Barta and Temple with polynomials for a linear-plus-quadratic potential in a ball

(a) A particle in the unit ball, with ψ = 0 on the boundary, has H = −∇² + V with V = 2r² − 8r (ħ²/2m = 1). E₀ is its lowest energy. Enclose E₀.
(b) As in (a), with V = 4r² − 8r.
(c) As in (a), with V = 20r² − 8r.

Bounds are rounded outwards (lower ones down, upper ones up), the second level without V is rounded down, and energy variances are rounded up. Gaps and percentages come from the rounded numbers as printed.

(a) The ground state has no node, so work among radial states. Here ∇²ψ = ψ″ + 2ψ′/r, with weight r².

If ψ > 0 inside, Barta's inequality gives E₀ ≥ inf U, where U = Hψ/ψ.

For ψ = (1 − r)(1 + r) = 1 − r², Hψ = 6 − 8r + 2r² + 8r³ − 2r⁴, and
  (1 − r)(1 + r)(U − 4) = 2 − 8r + 6r² + 8r³ − 2r⁴ = (r − 1/2)²[r(6 − 2r) + 13/2] + 6(r − 1/4)² ≥ 0
so E₀ ≥ 4.

For ψ = (1 − r)(1 + r − 2r²/3) = 1 − 5r²/3 + 2r³/3, Hψ = 10 − 16r + 2r² + 40r³/3 − 26r⁴/3 + 4r⁵/3, and
  (1 − r)(3 + 3r − 2r²)(U − 27/5) = 69/5 − 48r + 33r² + 146r³/5 − 26r⁴ + 4r⁵ = (r − 1/2)²[r(1 − r)(18 − 4r) + (979/64 − 59r/5)] + (9409/320)(r − 113/194)² ≥ 0
so E₀ ≥ 27/5 = 5.4.

Without V the second level of this sector is 4π² > 39. As
  V + 6 = 6 − 8r + 2r² = (1 − r)(6 − 2r) ≥ 0
H's second level is E₁ ≥ 39 − 6 = 33 = ρ. If E₁ ≥ ρ, then (H − E₀)(H − ρ) ≥ 0, so a state of mean energy η < ρ and variance σ² gives Temple's bounds η − σ²/(ρ − η) ≤ E₀ ≤ η.

For ψ = 1 − 2r² + r³, (H − 6)ψ = 6 − 20r + 14r² + 10r³ − 12r⁴ + 2r⁵. Averaging over the normalized measure, ⟨rⁿ⟩ = 3/(n + 3). Then
  ‖ψ‖² = ⟨1 − 4r² + 2r³ + 4r⁴ − 4r⁵ + r⁶⟩ = 1 − 12/5 + 1 + 12/7 − 3/2 + 1/3 = 31/210
  (ψ, (H − 6)ψ) = ⟨6 − 20r + 2r² + 56r³ − 60r⁴ − 4r⁵ + 34r⁶ − 16r⁷ + 2r⁸⟩ = 6 − 15 + 6/5 + 28 − 180/7 − 3/2 + 34/3 − 24/5 + 6/11 = 149/2310
  ‖(H − 6)ψ‖² = ⟨36 − 240r + 568r² − 440r³ − 348r⁴ + 784r⁵ − 316r⁶ − 184r⁷ + 184r⁸ − 48r⁹ + 4r¹⁰⟩ = 36 − 180 + 1704/5 − 220 − 1044/7 + 294 − 316/3 − 276/5 + 552/11 − 12 + 12/13 = 3434/15015
so η = 6 + (149/2310)/(31/210) = 2195/341 and σ² = (3434/15015)/(31/210) − (149/341)² < 1.36. Thus E₀ ≥ 2195/341 − 1.36/(33 − 2195/341) > 6.385.

So 6.385 ≤ E₀ ≤ 6.437, a gap of 0.52% of the kinetic energy (9.91). Numerically (uncertified) E₀ ≈ 6.3956. On the same scale the lower bounds 4.000, 5.400 and 6.385 miss it by 24%, 10% and 0.11%, and the upper by 0.42%.

(b) For ψ = (1 − r)(1 + 2r/7) = 1 − 5r/7 − 2r²/7, Hψ = 10/(7r) + 12/7 − 8r + 68r²/7 − 4r³/7 − 8r⁴/7, and
  r(1 − r)(7 + 2r)(U − 5) = 10 − 23r − 31r² + 78r³ − 4r⁴ − 8r⁵ = (r − 1/2)²[r(1 − r)(20 + 8r) + 48r + 40] ≥ 0
so E₀ ≥ 5.

For ψ = (1 − r)(1 + r − r²) = 1 − 2r² + r³, Hψ = 12 − 20r + 4r² + 16r³ − 16r⁴ + 4r⁵, and
  (1 + r − r²)(U − 56/9) = 52/9 − 128r/9 + 20r²/9 + 12r³ − 4r⁴ = (r − 2/3)²[r(20/3 − 4r) + 116/9] + 4/81 ≥ 0
so E₀ ≥ 56/9 > 6.2222.

As
  V + 4 = 4 − 8r + 4r² = 4(1 − r)² ≥ 0
H's second level is E₁ ≥ 39 − 4 = 35 = ρ.

For ψ = 1 − 2r² + r³, (H − 7)ψ = 5 − 20r + 18r² + 9r³ − 16r⁴ + 4r⁵. Averaging over the normalized measure, ⟨rⁿ⟩ = 3/(n + 3). Then
  ‖ψ‖² = ⟨1 − 4r² + 2r³ + 4r⁴ − 4r⁵ + r⁶⟩ = 1 − 12/5 + 1 + 12/7 − 3/2 + 1/3 = 31/210
  (ψ, (H − 7)ψ) = ⟨5 − 20r + 8r² + 54r³ − 72r⁴ + 4r⁵ + 41r⁶ − 24r⁷ + 4r⁸⟩ = 5 − 15 + 24/5 + 27 − 216/7 + 3/2 + 41/3 − 36/5 + 12/11 = 1/2310
  ‖(H − 7)ψ‖² = ⟨25 − 200r + 580r² − 630r³ − 196r⁴ + 1004r⁵ − 655r⁶ − 144r⁷ + 328r⁸ − 128r⁹ + 16r¹⁰⟩ = 25 − 150 + 348 − 315 − 84 + 753/2 − 655/3 − 216/5 + 984/11 − 32 + 48/13 = 487/4290
so η = 7 + (1/2310)/(31/210) = 2388/341 and σ² = (487/4290)/(31/210) − (1/341)² < 0.769. Thus E₀ ≥ 2388/341 − 0.769/(35 − 2388/341) > 6.9754.

So 6.9754 ≤ E₀ ≤ 7.0030, a gap of 0.28% of the kinetic energy (9.89). Numerically (uncertified) E₀ ≈ 6.98262. On the same scale the lower bounds 5.0000, 6.2222 and 6.9754 miss it by 20%, 7.7% and 0.073%, and the upper by 0.21%.

(c) For ψ = (1 − r)(1 − r/2) = 1 − 3r/2 + r²/2, Hψ = 3/r − 3 − 8r + 32r² − 34r³ + 10r⁴, and
  r(2 − r)(U − 71/8) = 6 − 71r/4 − 57r²/8 + 48r³ − 20r⁴ = (r − 1/2)²[r(28 − 20r) + 45/2] + (27/8)(r − 1/3)² ≥ 0
so E₀ ≥ 71/8 = 8.875.

As
  V + 4/5 = 4/5 − 8r + 20r² = 20(r − 1/5)² ≥ 0
H's second level is E₁ ≥ 39 − 4/5 > 38 = ρ.

For ψ = 1 − r/4 − 7r²/4 + r³, (H − 11)ψ = 1/(2r) − 1/2 − 69r/4 + 165r²/4 − 2r³ − 43r⁴ + 20r⁵. Averaging over the normalized measure, ⟨rⁿ⟩ = 3/(n + 3). Then
  ‖ψ‖² = ⟨1 − r/2 − 55r²/16 + 23r³/8 + 41r⁴/16 − 7r⁵/2 + r⁶⟩ = 1 − 3/8 − 33/16 + 23/16 + 123/112 − 21/16 + 1/3 = 5/42
  (ψ, (H − 11)ψ) = ⟨1/(2r) − 5/8 − 18r + 751r²/16 + 139r³/8 − 2111r⁴/16 + 151r⁵/2 + 273r⁶/4 − 78r⁷ + 20r⁸⟩ = 3/4 − 5/8 − 27/2 + 2253/80 + 139/16 − 6333/112 + 453/16 + 91/4 − 117/5 + 60/11 = 73/1540
  ‖(H − 11)ψ‖² = ⟨1/(4r²) − 1/(2r) − 17 + 117r/2 + 4069r²/16 − 11713r³/8 + 29337r⁴/16 + 2597r⁵/2 − 8467r⁶/2 + 1822r⁷ + 1769r⁸ − 1720r⁹ + 400r¹⁰⟩ = 3/4 − 3/4 − 17 + 351/8 + 12207/80 − 11713/16 + 12573/16 + 7791/16 − 8467/6 + 2733/5 + 5307/11 − 430 + 1200/13 = 593/1716
so η = 11 + (73/1540)/(5/42) = 6269/550 and σ² = (593/1716)/(5/42) − (219/550)² < 2.75. Thus E₀ ≥ 6269/550 − 2.75/(38 − 6269/550) > 11.294.

So 11.294 ≤ E₀ ≤ 11.399, a gap of 1.1% of the kinetic energy (10.0). Numerically (uncertified) E₀ ≈ 11.3655. On the same scale the lower bounds 8.875 and 11.294 miss it by 25% and 0.72%, and the upper by 0.34%.